Bosons with pair hopping on the pyrochlore lattice at filling 1/2

Each site of the infinite pyrochlore lattice (corner-sharing tetrahedra) holds any number of bosons, n = b†b. A site has 6 neighbours.
H = −Σ_⟨ij⟩ K_ij + Σ u_i, with K_ij = b_i†b_j + 2b_i†²b_j² + h.c. and u = 30n(n − 1).
Bound e, the lowest energy per site at mean density ⟨n⟩ = 1/2.

Bounds and percentage ranges are rounded outwards (lower ends down, upper ends up). Gaps and other percentages come from the printed numbers.

Anderson's bound writes H as a sum of overlapping cluster Hamiltonians h, each at least its lowest level. Single bonds need no chemical potential here. Each h conserves N = Σ n, so small N can be diagonalized (levels at or near the minimum are rounded down, to certified floors). For the tail of large N, h is bounded by a sum of one-site floors, since K_ij ≤ κ_i + κ_j with κ = −n + 2n².
A bond has h = −K₁₂ + (1/6)(u₁ + u₂). On |1, 1⟩, |2, 0⟩ (symmetrized) it is [0, −2; −2, 6]. For N = 0…2 the lowest levels are 0, −1.0001, −0.606. For whole n the floor is 3n² − 4n ≥ 5n − 6 on each end, so h ≥ 5N − 12, which is at least 3 from N = 3 on. So e ≥ 3 × (−1.0001) ≥ −3.001.

For the star of bonds around a site, let h be 0.51u + 0.59n at the centre, plus the mean of 0.49u + 0.48n − 3K over its 6 neighbours. For N = 0…8 the lowest levels are 0, −0.916, −1.299, −1.4686, −1.4692, −1.297, −0.897, 0.184, 4.072. For whole n the floor is 9.3n² − 11.71n ≥ 2n − 4.41 on the centre and 1.45n² − 1.87n ≥ 2n − 2.42 on each of 6 tips, so h ≥ 2N − 18.93, which is at least −0.93 from N = 9 on. The stars add up to H with u replaced by u + 1.07n, so e ≥ −0.535 − 1.4692 ≥ −2.005.

Trial states bound e from above. The best Gutzwiller product of one-site states that was found has probabilities P(0), P(1), … ≈ 0.505, 0.490, 0.005, <0.001, … with |⟨b⟩| = 0.57. From its unrounded amplitudes, on-site energy 0.333 and hopping −2.049 give e ≤ −1.716. Products of clusters of 2 sites, holding 1/6 of the bonds, give −1.729. Those of 3 sites, holding 1/3 of the bonds, give −1.744. Those of 4 sites, holding 1/2 of the bonds, give −1.765.

In the table, a cluster's bonds first have equal weights within a class, each with its share of its ends. Then each u, n and bond gets its own weight. The chemical potential is optimized for every entry. Sectors up to the listed N are certified one by one, on symmetric states, which hold the lowest level by Perron–Frobenius. A double star is a bond and every bond that touches it. A star's rim is the bonds among its tips. 'With all neighbours' adds every adjacent site, and all bonds among them. A 4-clique is four mutually bonded sites. Gaps from the reweighted bounds to −1.765 are relative to T = 2.09, the size of the hopping energy in the cluster product.
clusters | sites | N ≤ | states in the largest sector | e ≥ (equal) | e ≥ (reweighted) | gap | seconds
bonds | 2 | 24 | 13 | −3.001 | −3.001 | 59% | 0.07
triangles | 3 | 5 | 5 | −2.275 | −2.275 | 24% | 0.04
4-cliques | 4 | 6 | 9 | −2.267 | −2.267 | 24% | 0.04
stars | 7 | 10 | 125 | −2.005 | −2.004 | 11% | 0.2
stars with their rims | 7 | 10 | 347 | −2.045 | −2.001 | 11% | 0.6
double stars | 10 | 14 | 22913 | −1.971 | −1.962 | 9.4% | 12
bonds with all neighbours | 10 | 14 | 22913 | −2.025 | −1.961 | 9.4% | 17

Once averaged over the lattice's symmetries, a state has the same ⟨n⟩, ⟨u⟩ and ⟨K⟩ throughout each class, and reweighting exploits that. The optimum of the equally weighted bonds with all neighbours has these uncertified averages:
part | averages | its best share of the class's u or K
α: 2 sites of degree 6 | ⟨n⟩ = 0.50, ⟨u⟩ = 0.328 | 0.59
β: 2 sites of degree 3 | ⟨n⟩ = 0.49, ⟨u⟩ = 0.319 | 0.18
γ: 6 sites of degree 3 | ⟨n⟩ = 0.50, ⟨u⟩ = 0.350 | 0.23
1 bond α–α | ⟨K⟩ = 0.67 | 0.18
4 bonds α–β | ⟨K⟩ = 0.74 | 0.32
6 bonds α–γ | ⟨K⟩ = 0.77 | 0.48
1 bond β–β | ⟨K⟩ = 0.84 | 0.02
6 bonds γ–γ | ⟨K⟩ = 0.85 | <0.01
After reweighting, ⟨u⟩ = 0.354 on sites and ⟨K⟩ = 0.77 on bonds. Leaving the weights of n, of u or of the bonds unoptimized gives −1.968, −1.999 or −2.025. With all weights free, also making equivalent sites agree on every P(n) up to n = 4 adds nothing visible. At the reweighted optimum (−1.961) the 10-site cluster has N = 5, and P(n) ≈ 0.506, 0.488, 0.006, <0.001, … on a site of degree 6, against 0.505, 0.490, 0.005, <0.001, … in the cluster product. Thus −1.961 ≤ e ≤ −1.765, and the Gutzwiller bound is too high by 2.3% to 12% of T.

With the hopping scaled by s, using reweighted stars with their rims:
s | e ≥ | Gutzwiller e ≤ | its largest |⟨b⟩|
1/4 | −0.447 | −0.385 | 0.51
1/2 | −0.924 | −0.793 | 0.53
3/4 | −1.438 | −1.232 | 0.55
5/4 | −2.628 | −2.268 | 0.60
As e is concave in s, the true hopping energy at s = 1 is at least (−2.628 + 1.765)/0.25 = −3.452 and at most (−1.765 + 0.447)/0.75 < −1.757.